A moment bootstrap for the extended Hubbard model on the square lattice with flux π at n = 1

Spin-½ electrons move on an infinite two-dimensional lattice with sites A and B in each cell. Each cell's bonds, with the far end's cell offset in brackets, are of two types:
  α: A–B, B–A(1,0), with t = 1
  β: A–A(0,1), with t = 1; B–B(0,1), with t = −1
Each site has four bonds.

  H = Σ_bonds [−t T_ij + V q_i q_j] + Σ_sites (U/2) q_i²,

with T_ij = Σ_σ (c†_iσ c_jσ + h.c.) and q_i = n_i − 1. Here V = 1.5 and U = 6. There is n = 1 electron per site, and e is the ground-state energy per site. Which families of operators raise the lower bound on e most?

Bounds on e are rounded outwards (lower ones down, upper ones up), and a tiny safety margin can shift even round values. Gaps and percentages come from the rounded bounds.

For any operators O_a, the matrix ⟨O_a† O_b⟩ is positive semidefinite. The expectation values (moments) of a ground state averaged over the symmetries of H, particle–hole included, obey this. So the least energy of all symmetric moments that do, and that have the given density, is a lower bound, which a sum of squares certifies. Symmetries may change signs of c, so within a type a hopping on a bond of opposite t counts with a minus sign. Sites are named by position, so B10 is site B of cell (1,0). The equation of motion
  [c↑(A11), H] = −[c↑(B01) + c↑(A10) + c↑(B11) + c↑(A12)] + 6(n↓(A11) − ½) c↑(A11) + 1.5 [q(B01) + q(A10) + q(B11) + q(A12)] c↑(A11)
suggests which O to try.

Positive density matrices on single bonds, kept throughout, give e ≥ −4.0001. At that optimum the amplitudes g = ⟨c†_i↑ c_j↑⟩ around a site have Σg² = 4 × 0.500² ≈ 1.000, above Pauli's limit ⟨n↑⟩(1 − ⟨n↑⟩) = 0.500 × 0.500 ≈ 0.250. Operators are taken from windows: those of radius 0 to 2, counted in bonds, around the sites A00 B00 A01 hold 3, 10 and 21 sites. Taking as O every c_i and c†_i in the largest window gives −1.9367. That optimum has Σg² = 4 × 0.242² ≈ 0.234. The site is empty, spin up, spin down or doubly occupied with probabilities 0.253, 0.247, 0.247 and 0.253, for which Cauchy–Schwarz allows 0.247(√0.253 + √0.253)² ≈ 0.250. Adding b_iσ = (2n_i,−σ − 1)c_iσ gains nothing at this precision. With windows of radius 0, 1 and 2 this bound is −2.8285, −2.0001 and −1.9367.

Upper bounds come from trial states. Uncorrelated sites, filled at random so as to minimize just the on-site terms, have energy 0. A Hartree–Fock state in a doubled cell (local spins up to 0.30, hardly any net spin) gives e ≤ −0.8327. Separate strips holding 7/8 of the bonds, in matrix-product states of bond dimension 120, give e ≤ −0.8593. A gap is the distance from a lower bound to −0.8593, relative to the energy 0.8593 gained over the uncorrelated sites.

Each round now tries every remaining family and keeps the best. One-site operators fill the window of radius 2, and the others that of radius 1, which has 12 bonds. Here a pair i, j is a bond; a triple i, j, k is any three connected sites; l is two bonds from i; S is the spin. Adjoints and all spin components are included. The 4-site ρ is the density matrix of the sites A00 B00 A01 B01. A ground state also has ⟨[H, O]⟩ = 0, which is tried for number-conserving O of low degree whose equation needs no new moments. Trials above a size limit were skipped. Each entry is the rise of the rounded lower bound, in percent of the distance 1.0774 from −1.9367 to the upper bound, and 0 stands for anything under 0.05.
family | new moments at first | round 1 | round 2 | round 3 | round 4 | round 5 | round 6
{n_i, n_i², S_i, c†_i c_j} | 170 | 42.0 | 0.9 | 2.3 | 1.0 | 1.1 | kept
{c_i c_i, c_i c_j} | 63 | 0 | 0 | 0 | 0 | 0 | 0
q_i c_j | 84 | 66.9 | kept | kept | kept | kept | kept
S_i c_j | 110 | 23.1 | 4.0 | kept | kept | kept | kept
c†_i c_j c_j | 83 | 3.4 | 1.2 | 1.7 | 2.1 | kept | kept
S_i S_j | 54 | 0 | 0 | 0 | 0 | 0 | 0
S_i b_j | 110 | 21.4 | 2.8 | 1.0 | 1.8 | 0.6 | 0.3
c†_i c_j c_k | 1349 | 4.8 | not tried | not tried | not tried | not tried | not tried
q_i c_l | 147 | 0 | 3.3 | 2.6 | kept | kept | kept
4-site ρ | 160 | 15.8 | 0 | 0 | 0.1 | 0.1 | 0.1
⟨[H, O]⟩ = 0 | 0 | no equations | 0 | 0 | 0 | 0 | 0.3
Once q_i c_j is in, the gain from q_i c_l grows from 0% to 3.3%. Once S_i c_j is in, the gain from {n_i, n_i², S_i, c†_i c_j} grows from 0.9% to 2.3%. Most of what {n_i, n_i², S_i, c†_i c_j} offered in round 1 is also supplied by q_i c_j. Most of what S_i c_j offered in round 1 is also supplied by q_i c_j.

In the ladder each row adds to those above it. The last columns are some uncertified means at one optimum. Sums and limits use their unrounded values.
added | moments | largest matrix | seconds for this solve alone | lower bound | gap | q_i² | T_ij on α | q_i q_j on α | T_ij on β | q_i q_j on β | Σg² | its Cauchy–Schwarz limit
bonds only | 13 | 4 | <0.1 | −4.0001 | 366% | 0.500 | 2.000 | −0.500 | 2.000 | −0.500 | 1.000 | 0.250
c_i | 23 | 21 | <0.1 | −1.9367 | 125% | 0.506 | 0.968 | −0.506 | 0.968 | −0.506 | 0.234 | 0.250
b_i | 46 | 42 | <0.1 | −1.9367 | 125% | 0.500 | 0.968 | −0.500 | 0.968 | −0.500 | 0.234 | 0.250
q_i c_j | 130 | 66 | <0.1 | −1.2161 | 42% | 0.409 | 0.797 | −0.284 | 0.797 | −0.284 | 0.159 | 0.242
S_i c_j | 280 | 90 | 0.1 | −1.1732 | 37% | 0.380 | 0.838 | −0.212 | 0.838 | −0.212 | 0.176 | 0.236
q_i c_l | 540 | 124 | 0.3 | −1.1456 | 33% | 0.373 | 0.838 | −0.196 | 0.838 | −0.196 | 0.175 | 0.234
c†_i c_j c_j | 764 | 148 | 0.8 | −1.1229 | 31% | 0.377 | 0.844 | −0.188 | 0.844 | −0.188 | 0.178 | 0.235
{n_i, n_i², S_i, c†_i c_j} | 908 | 148 | 1 | −1.1107 | 29% | 0.356 | 0.852 | −0.158 | 0.852 | −0.158 | 0.181 | 0.229
S_i b_j | 1232 | 172 | 2 | −1.1076 | 29% | 0.365 | 0.854 | −0.165 | 0.854 | −0.165 | 0.182 | 0.232
A spin with four neighbours has Σ_j S_i·S_j ≥ −1.5. In the row 'q_i c_j', a site holds a spin with probability 0.590, which allows −0.885, yet the sum is −0.922. The later rows respect this to 0.01.

From the bound −1.1076 after round 6, leaving out c_i costs 0.1896; q_i c_j costs 0.1047; b_i costs 0.0684; S_i c_j costs 0.0227; c†_i c_j c_j costs 0.0145; {n_i, n_i², S_i, c†_i c_j} costs 0.0089; q_i c_l costs 0.0059; S_i b_j costs 0.0031.

The gap 0.2483 of the best bound splits among the terms of H by the difference of their uncertified means (each T as on the first bond of its type):
term | coefficient per site | mean in the bound | in the best trial state | part of the gap
q_i² | 3 | 0.3648 | 0.2961 | −0.206
T_ij on α bonds | −1 | 0.8540 | 0.7548 | 0.099
q_i q_j on α bonds | 1.5 | −0.1646 | −0.0780 | 0.130
T_ij on β bonds | −1 | 0.8540 | 0.7471 | 0.107
q_i q_j on β bonds | 1.5 | −0.1646 | −0.0858 | 0.118

Result: −1.1076 ≤ e ≤ −0.8593, a gap of 29%. The best mean-field energy found, −0.8327, is too high by 0.0266 to 0.2749.